Ground-state phase diagram of the hard-core lattice gas on the checkerboard lattice

The infinite checkerboard lattice consists of the integer points (x, y) with x + y odd, with metric R² = x² + y². Only symmetries that also keep the grid of points with x and y both even count. Each site has an occupation n = 0 or 1, and H = Σ V nᵢnⱼ − Σ μ nᵢ, counting each pair once, with couplings labelled by symmetry class. No two particles may form a pair of class 1, 2, 2′ or 3.

class | R² | example | pairs per site
1 | 2 | (1,0) to (0,1) | 2
2 | 4 | (−1,0) to (1,0) | 1
2′ | 4 | (0,1) to (2,1) | 1
3 | 8 | (−1,0) to (1,2) | 2
4 | 10 | (3,0) to (0,1) | 4
5 | 16 | (−3,0) to (1,0) | 1

Bound the ground-state energy per site, E₀, for all real V₄, V₅ and μ.

With spatial averages θ = ⟨n⟩ and P = ⟨nᵢnⱼ⟩, the energy per site is E = −μθ + 4V₄P₄ + V₅P₅. An inequality that holds in every state of a small cluster can be averaged over all the cluster's symmetry images. That makes it a linear constraint on these moments in any configuration, periodic or not. Below, a, b, c, … are the values on a cluster's sites, in order, and brackets give the classes of their pairs.

On the 4-site cluster a (0,−1), b (−3,0), c (1,0), d (0,1) [ac, ad, cd excluded; ab, bd in class 4; bc in 5], the integer N = a−b+c+d has ⟨N⟩ = 2θ and ⟨N²⟩ = 4θ − 4P₄ − 2P₅, so N(N−1) ≥ 0 gives L₁ = θ − 2P₄ − P₅ ≥ 0.
On the 8-site cluster a (0,−1), b (2,−1), c (−1,0), d (1,0), e (3,0), f (0,1), g (2,1), k (1,2) [ab, ac, ad, af, ag, bd, be, bf, bg, cd, cf, ck, de, df, dg, dk, eg, ek, fg, fk, gk excluded; ae, ak, bc, bk, cg, ef in 4; ce in 5], N = a+b+c+d+e+f+g+k has ⟨N⟩ = 8θ and ⟨N²⟩ = 8θ + 12P₄ + 2P₅, so (N−1)(N−2) ≥ 0 gives L₂ = 1 − 8θ + 6P₄ + P₅ ≥ 0.
On a (0,−1), b (2,−1), c (−1,0), d (1,0), e (3,0), f (0,1), g (2,1), k (−1,2), l (1,2), m (0,3), add these lines, whose means follow the arrows:
  −(a + b + c + d + f + g + k + l) → −8θ
  ae + ak + al + bc + bl + cg + cm + gk → 8P₄
  bk − em → 0, in a further class 6, with R² = 18
Over 31 allowed states the least sum is −1, so L₃ = 1 − 8θ + 8P₄ ≥ 0.

These, with the obvious P₄ ≥ 0 and P₅ ≥ 0, enclose a polytope with 5 vertices. As E is linear, its least value at a vertex bounds E₀ from below.

vertex | k with Lₖ = 0 | θ | P₄ | P₅ | E
I | 1 | 0 | 0 | 0 | 0
II | 1, 3 | 1/8 | 0 | 1/8 | (V₅ − μ)/8
III | 2, 3 | 1/8 | 0 | 0 | −μ/8
IV | 1, 2 | 1/5 | 1/10 | 0 | (2V₄ − μ)/5
V | 1, 2, 3 | 1/6 | 1/24 | 1/12 | (2V₄ + V₅ − 2μ)/12

Periodic structures realize these:
I: the empty lattice.
II: particles only at (1,0), with periods (4,0), (0,4) (8-site 2×2 cell).
III: particles only where 2x + y ≡ 1 mod 8 (8-site cell).
IV: particles only where 2x − y ≡ 0 mod 5 (10-site √5×√5 cell).
V: particles only where 3x + y ≡ 1 mod 12 (12-site cell).

As all 5 are realized, the bound is always exact. A realized vertex is a ground state wherever no adjacent vertex (in brackets) is lower:
I: V₅ ≥ μ (II), μ ≤ 0 (III), 2V₄ ≥ μ (IV).
II: μ ≥ V₅ (I), V₅ ≤ 0 (III), 4V₄ ≥ V₅ + μ (V).
III: μ ≥ 0 (I), V₅ ≥ 0 (II), 16V₄ ≥ 3μ (IV), 4V₄ + 2V₅ ≥ μ (V).
IV: μ ≥ 2V₄ (I), 3μ ≥ 16V₄ (III), 5V₅ + 2μ ≥ 14V₄ (V).
V: V₅ + μ ≥ 4V₄ (II), μ ≥ 4V₄ + 2V₅ (III), 14V₄ ≥ 5V₅ + 2μ (IV).

The last table starts from the box in which each moment has its own range, and admits the Lₖ by cluster size. It counts the region's vertices and those that a structure realizes. The searches whose results were kept took 0.1 s, with candidate clusters and inequalities already listed.

inequalities | vertices | realized | relative volume
none | 8 | 1 | 3540
up to 4 sites | 4 | 1 | 295
up to 8 sites | 4 | 3 | 1.05
up to 10 sites | 5 | 5 | 1.00